Handy–Bessis bounds for the potential −3/r + 0.1r + 0.5r² (three dimensions, ℓ = 0)

A particle in three dimensions has H = p² + V(r), with V = −3/r + 0.1r + 0.5r² and ħ = 2m = 1. Its angular momentum is ℓ = 0. Bound the lowest level of this sector, E₀.

Bounds, including derived ones, are rounded outwards (lower ones down, upper ones up). Widths come from the printed numbers.

The reduced radial function u obeys −u″ + Uu = Eu, with U = V, and vanishes at the origin like r. The lowest state has no node, so μₜ = ∫rᵗ Gu dr, with G = r, are the moments of a positive measure. For a test function Gh, (H − E)Gh = GR with
  R = −h″ − 2r⁻¹h′ + (0.5r² + 0.1r − 3r⁻¹ − E)h.
At E = E₀, ∫GRu dr = 0. Taking h = rᵗ gives
  0.5μₜ₊₂ + 0.1μₜ₊₁ − Eμₜ − 3μₜ₋₁ − t(t + 1)μₜ₋₂ = 0
With μ₀ = 1, in terms of E, μ₁ and μ₋₁,
  μ₂ = 2E − 0.2μ₁ + 6μ₋₁
  μ₃ = 6 − 0.4E + 0.04μ₁ + 2Eμ₁ + 2.8μ₋₁
  μ₄ = 10.8 + 0.08E + 4E² + 5.992μ₁ − 0.8Eμ₁ − 0.56μ₋₁ + 12Eμ₋₁
  μ₅ = (−1350 + 14990E − 1000E² + 13501μ₁ + 150Eμ₁ + 2500E²μ₁ + 22570μ₋₁ + 2000Eμ₋₁)/625

Their Hankel matrix must be positive, also when weighted by r⁻¹. For instance,
  μ₂ − μ₁² = 2E − 0.2μ₁ + 6μ₋₁ − μ₁² ≥ 0
  μ₁μ₃ − μ₂² = −4E² + 6μ₁ + 0.4Eμ₁ − 24Eμ₋₁ + 2Eμ₁² + 5.2μ₁μ₋₁ − 36μ₋₁² ≥ 0
Where that fails, some h has R > 0, which the integral above forbids at E₀. At E = −2.4,
  h = r⁴ − 8r³ + 26r² − 40.4r + 26.6
  h′ = 4r³ − 24r² + 52r − 40.4
  h″ = 12r² − 48r + 52
  R = 0.5r⁶ − 3.9r⁵ + 14.6r⁴ − 39.8r³ + 75.66r² − 76.3r + 29.04 + r⁻¹
R is positive for r > 0, with minimum 0.54 at r ≈ 1.16. As h > 0 too, the local energy E + R/h exceeds E, and E₀ > −2.4 (Barta).
At E = −0.7,
  h = r⁴ + 500r³ − 3600r² + 9000r − 7400
  h′ = 4r³ + 1500r² − 7200r + 9000
  h″ = 12r² + 3000r − 7200
  R = 0.5r⁶ + 250.1r⁵ − 1749.3r⁴ + 4487r³ − 6840r² + 10360r − 10580 + 4200r⁻¹
R is positive for r > 0, with minimum 130 at r ≈ 0.968. Here h changes sign at r ≈ 1.74. Kept only where h < 0, so that hR < 0, the test function is a trial state of energy below E, so E₀ < −0.7.
The table has the best bounds found as more moments are used, each with an exactly checked h. Diagonalization guides the search for E. The interval's width is relative to the first excitation energy in this sector, E₁ − E₀ ≈ 4.16.

moments up to | matrix size | E₀ | width | seconds
r² | 2 | none | — | 0.009
r⁴ | 3 | ≥ −8.5 | — | 0.02
r⁶ | 4 | [−2.2, −0.9] | 0.31 | 0.02
r⁸ | 5 | [−1.687, −1.604] | 0.020 | 0.04
r¹⁰ | 6 | [−1.659, −1.644] | 0.0036 | 0.04
r¹² | 7 | [−1.65344, −1.6521] | 3.2×10⁻⁴ | 0.04
r¹⁴ | 8 | [−1.653202, −1.653168] | 8.2×10⁻⁶ | 0.05
r¹⁶ | 9 | [−1.6531918, −1.653178] | 3.3×10⁻⁶ | 0.05
r²⁰ | 11 | [−1.65318719, −1.65318712] | 1.7×10⁻⁸ | 0.08

With moments up to r⁸: without the matrix weighted by r⁻¹, only E₀ ≥ −1.687 is found. Any positive factor may multiply both the measure and the test function, which changes the recursion. With moments up to r⁸, and factors scaled to the diagonalized state's size:

factor | E₀ | width
exp(−0.8r) | [−1.6555, −1.642] | 0.0032
exp(−2r) | [−1.6547, −1.6513] | 8.2×10⁻⁴
exp(−5r) | [−1.99, −1.47] | 0.13
exp(−0.4r²) | ≤ −1.18 | —
exp(−r²) | ≤ −1.643 | —
exp(−2r²) | ≤ −1.43 | —

With the factor exp(−2r),
  R = −h″ + (4 − 2r⁻¹)h′ + (0.5r² + 0.1r − 4 + r⁻¹ − E)h
  0.5μₜ₊₂ + 0.1μₜ₊₁ − [4 + E]μₜ + (4t + 1)μₜ₋₁ − t(t + 1)μₜ₋₂ = 0
At E = −1.68,
  h = r⁴ − 6.6r³ + 4r² + 20r + 42.4
  h′ = 4r³ − 19.8r² + 8r + 20
  h″ = 12r² − 39.6r + 8
  R = 0.5r⁶ − 3.2r⁵ − 0.98r⁴ + 42.712r³ − 91.88r² + 73.04r − 22.368 + 2.4r⁻¹
R is positive for r > 0, with minimum 0.13 at r ≈ 1.09. Also h > 0, so E₀ > −1.68.
At E = −1.63,
  h = r⁴ + 100r³ − 40r² − 470r − 930
  h′ = 4r³ + 300r² − 80r − 470
  h″ = 12r² + 600r − 80
  R = 0.5r⁶ + 50.1r⁵ − 12.37r⁴ − 459r³ + 862.8r² − 539.1r + 94.1 + 10r⁻¹
R is positive for r > 0, with minimum 1.0 at r ≈ 0.617. Here h changes sign at r ≈ 2.96, so E₀ < −1.63.

moments up to | E₀ with this factor | width | seconds
r² | ≥ −2.5 | — | 0.01
r⁴ | [−1.84, −1.37] | 0.11 | 0.02
r⁶ | [−1.675, −1.636] | 0.0094 | 0.02
r⁸ | [−1.6547, −1.6513] | 8.2×10⁻⁴ | 0.03
r¹⁰ | [−1.65334, −1.65305] | 7.0×10⁻⁵ | 0.03
r¹² | [−1.653203, −1.653176] | 6.5×10⁻⁶ | 0.03
r¹⁴ | [−1.6531879, −1.6531852] | 6.5×10⁻⁷ | 0.04
r¹⁶ | [−1.65318737, −1.65318709] | 6.7×10⁻⁸ | 0.05

Together, these bounds put E₀ in [−1.65318719, −1.65318712]. E₀ is concave in the coefficient of r² in V, with slope ⟨r²⟩. The same method gives E₀ ≥ −1.7401578 at 0.4 and E₀ ≥ −1.5700352 at 0.6. The chords to E₀ ≤ −1.65318712 at 0.5 put ⟨r²⟩ in [0.831, 0.870], and diagonalization gives 0.849.

Perturbation theory about the Coulomb potential −4/r, whose lowest state is r exp(−2r), multiplies that state by 1 + h₁ + h₂ + …, with
  h₁ = (60r − 9r² − 5r³)/120
  h₂ = (94887r² − 36582r³ − 13098r⁴ + 3600r⁵ + 800r⁶)/921600
Its partial sums, of the terms as rounded, compare with the best bounds on E₀ as follows.

order | energy term | sum | (sum − nearer bound)/(E₁ − E₀)
0 and 1 | −1.55 | −1.55000 | 0.025
2 | −6029/51200 ≈ −0.11775 | −1.66775 | −0.0035
3 | ≈ 0.01730 | −1.65045 | 6.6×10⁻⁴
4 | ≈ −0.00608 | −1.65653 | −8.0×10⁻⁴
5 | ≈ 0.01169 | −1.64484 | 0.0020
6 | ≈ −0.03399 | −1.67883 | −0.0062

Let E* be the lowest level for ℓ = 1. With test functions r² exp(−2r) h,
  R = −h″ + (4 − 4r⁻¹)h′ + (0.5r² + 0.1r − 4 + 5r⁻¹ − E)h
  0.5μₜ₊₂ + 0.1μₜ₊₁ − [4 + E]μₜ + (4t + 5)μₜ₋₁ − t(t + 3)μₜ₋₂ = 0
  μ₂ = 8 + 2E − 0.2μ₁ − 10μ₋₁
  μ₃ = −19.6 − 0.4E + 8.04μ₁ + 2Eμ₁ + 10μ₋₁
  μ₄ = 87.92 + 32.08E + 4E² − 29.208μ₁ − 0.8Eμ₁ − 82μ₋₁ − 20Eμ₋₁
At E = 1.5,
  h = r⁴ − 10r³ + 24r² + 6r + 17
  h′ = 4r³ − 30r² + 48r + 6
  h″ = 12r² − 60r + 48
  R = 0.5r⁶ − 4.9r⁵ + 5.5r⁴ + 81.4r³ − 320.9r² + 460.7r − 279.5 + 61r⁻¹
R is positive for r > 0, with minimum 0.52 at r ≈ 1.69. Also h > 0, so E* > 1.5.
At E = 1.7,
  h = r⁴ + 20r³ − 59r² − 64r − 50
  h′ = 4r³ + 60r² − 118r − 64
  h″ = 12r² + 120r − 118
  R = 0.5r⁶ + 10.1r⁵ − 33.2r⁴ − 130.9r³ + 616.9r² − 767.2r + 299 + 6r⁻¹
R is positive for r > 0, with minimum 0.96 at r ≈ 1.04. Here h changes sign at r ≈ 3.47, so E* < 1.7.
Moments up to r¹⁶ put E* in [1.6024007, 1.6024057], and E* − E₀ in [3.25558782, 3.25559289].